7 repelling beads joined by 9 springs into two beads bridged by strands of 2, 2, 2 and 3 springs

Classical beads a to g move in three dimensions. Each of the springs ab, ad, ae, ag, bc, cd, ce, cf, fg has the energy r²/2, and each of the 21 pairs of beads adds 1/r², r being their distance. Springs can cross. Enclose the lowest energy E₀.

Bounds are rounded outwards (lower ones down, upper ones up), the best c down, and energies in other dimensions up. Unless stated otherwise, gaps come from the printed bounds.

For any w > 0, 1/r² ≥ m(w) − wr²/2 with m = √(2w), and equality at w = 2/r⁴. Giving each pair a weight w leaves Σ m(w) plus a quadratic form in the positions, with the matrix Ω = L − L(w), where L is the springs' graph Laplacian and L(w) that of the weights. So Ω ⪰ 0 proves E₀ ≥ Σ m(w).

Equal weights. The degrees are 4, 2, 4, 2, 2, 2, 2, and det(λ − L) = λ(λ − 2)²(λ² − 7λ + 7)(λ² − 7λ + 11). Its lowest nonzero root, 1.2087, must cover the eigenvalue 7w of L(w), so w = 0.1726 (rounded down) and E₀ ≥ 12.33.

Paths. There are 9, 12 pairs at graph distances D = 1, 2. Try w = c/D⁴. By Cauchy–Schwarz a pair's r² is at most D times the sum of r² along a shortest path, so it loads each spring there by c/D³, shared equally among such paths. The loads, divided by c, are
ag cf: 1 + 4/8 = 1.5
ab ad ae bc cd ce: 1 + (7/3)/8 = 1.2917
fg: 1 + 2/8 = 1.25
Loads up to 1 keep Ω ⪰ 0, so c ≈ 0.6667. The unrounded c gives m ≈ 1.1547, 0.2887 and E₀ ≥ 13.85. Testing Ω directly allows c = 0.7695, for 14.88.

Free weights. E is convex in the Gram matrix of the beads, so its minimum in 6 dimensions is easy to find, and its unrounded distances give the best w, here rounded down.
pairs | D | r | w | m | r in 3D
ab ad ae bc cd ce | 1 | 1.336 | 0.628 | 1.1207 | 1.34–1.35
ag cf | 1 | 1.397 | 0.525 | 1.0247 | 1.41
fg | 1 | 1.300 | 0.699 | 1.1824 | 1.31
ac | 2 | 1.449 | 0.453 | 0.9518 | 1.43
af cg | 2 | 1.958 | 0.135 | 0.5196 | 1.97
bd be de | 2 | 1.801 | 0.19 | 0.6164 | 1.57–2.26
bf bg df dg ef eg | 2 | 2.192 | 0.0865 | 0.4159 | 1.96–2.64
Ω has the diagonal 1.003, 0.191, 1.003, 0.191, 0.191, 0.382, 0.382, and exact elimination finds only the positive pivots 1.00, 0.05, 0.01, 0.0009, 0.0009, 0.003. So E₀ ≥ 16.29. Weights of 14 digits (<0.01 s) give 16.29, and with the best of 150 descents in 3D,
16.29 ≤ E₀ ≤ 16.52.

Relative to the upper bound, the gap is 25% with equal weights, 16% with paths, 9.9% with the best c and 1.4% with free weights. The relaxed optimum spans 4 dimensions (numerically), with Σx² = 4.10, 1.90, 1.62, 1.62 along its principal axes. The trial has Σx² = 4.93, 2.55, 1.89. Of the gap, from unrounded values, 0.1% is the quadratic form Ω, and the tangents lose 99.9%, led by the rows of bd (51.8%) and bf (47.4%). The best energies found in 1D (25.65) and in 2D (18.04) obey the same bound.